Two unequal rooms joined by two doors

The hard box 0 < x < 9, 0 < y < 9 has a thin hard wall at x = 6, open for 0 < y < 3 and 4 < y < 7. Bound the lowest levels of the continuum −∇².

Bounds, including those on the lowest level's shift, are rounded outwards (lower ones down, upper ones up). Gaps, percentages and the shift come from the printed numbers.

Without the wall, the first levels are 2π²/81 = 0.2437 and 5π²/81 = 0.6092. With the doors shut, the first is 13π²/324 = 0.3960. At energy E, the mode sin qy with q = mπ/9 has κ = √(q² − E), and with unit value at the wall and zero at both ends, its slope drops there by D = κ(coth 6κ + coth 3κ).

Weinstein's method lowers the levels by relaxing ψ = 0 on the wall to the single condition ∫gψ dy = 0. Take g = 9 on (3, 3.25), 5 on (3.25, 3.75), 12 on (3.75, 4), 10 on (7, 7.25) and 2 on (7.25, 9), so that G = ∫g sin qy dy = [9 cos(3q) − 4 cos(13q/4) + 7 cos(15q/4) − 12 cos(4q) + 10 cos(7q) − 8 cos(29q/4) − 2 cos(9q)]/q. At E = 0.344:

m | κ | D | G | G²/D ≤
1 | 0.47133i | −1.3788 | 9.8270 | −70.03
2 | 0.37867 | 0.8525 | 0.409 | 0.20
3 | 0.8675 | 1.745 | 0.805 | 0.38
4 | 1.2671 | 2.5355 | −10.5757 | 44.12
5 | 1.644 | 3.288 | 1.272 | 0.50
6 | 2.0106 | 4.021 | 5.474 | 7.46
7 | 2.372 | 4.744 | 2.556 | 1.38
8 | 2.730 | 5.460 | −0.735 | 0.10
9 | 3.0864 | 6.173 | −4.954 | 3.98
10 | 3.441 | 6.882 | −1.177 | 0.21

The later terms add at most 10.54, for a total of at most −1.16. A negative total means that the constraint removes the one level below E, so λ₁ ≥ 0.344. From above, let ψ solve −∇²ψ = Eψ in each room. Across the doors it is piecewise linear, with 0 at the ends and 3 at 1.5, 3 at 2.5, 5 at 4.5, 6 at 5.5 and 4 at 6.5. Its transform is F = [2 sin(3q/2) + 6 sin(5q/2) − 6 sin(3q) − 10 sin(4q) + 9 sin(9q/2) + 3 sin(11q/2) + 6 sin(13q/2) − 8 sin(7q)]/q². At E = 0.352:

m | κ | D | F | F²D ≤
1 | 0.479743i | −1.7174 | 14.9785 | −385.3
2 | 0.36795 | 0.8358 | −1.917 | 3.1
3 | 0.8629 | 1.736 | −0.700 | 0.9
4 | 1.264 | 2.529 | 9.770 | 241.5
5 | 1.6414 | 3.283 | −0.096 | 0.1
6 | 2.0086 | 4.017 | −4.146 | 69.1
7 | 2.3703 | 4.741 | −0.617 | 1.9
8 | 2.729 | 5.458 | −0.153 | 0.2
9 | 3.085 | 6.170 | 1.621 | 16.3
10 | 3.440 | 6.880 | −0.018 | 0.1

The later terms add at most 51.2, for a total of at most −0.9. This has the sign of ∫|∇ψ|² − Eψ², so λ₁ ≤ 0.352. With several functions of each kind the sums become matrices, whose negative eigenvalues count the levels. The first row below starts afresh, with a constant g on each piece of wall and a single hat function in each door, and later rows subdivide these, most finely near the wall's tips.

functions g, ψ | λ₁ | λ₂ | λ₃ | λ₄ | λ₁'s gap/shift | time
2, 2 | 0.338 to 0.363 | 0.679 to 0.721 | 0.784 to 0.885 | 1.059 to 1.156 | 52% | 90 ms
8, 8 | 0.3454 to 0.3499 | 0.7002 to 0.7059 | 0.807 to 0.826 | 1.093 to 1.112 | 9.3% | 0.1 s
15, 18 | 0.3469 to 0.3481 | 0.7019 to 0.7034 | 0.8129 to 0.8176 | 1.098 to 1.103 | 2.5% | 0.2 s
32, 38 | 0.347377 to 0.347469 | 0.7025 to 0.7027 | 0.8148 to 0.8153 | 1.099 to 1.101 | 0.19% | 0.4 s

The shift of λ₁ from the shut room is 0.04853 to 0.04863, and the table divides by the first. That is 32% of what removing the wall would give, with 67% of it open.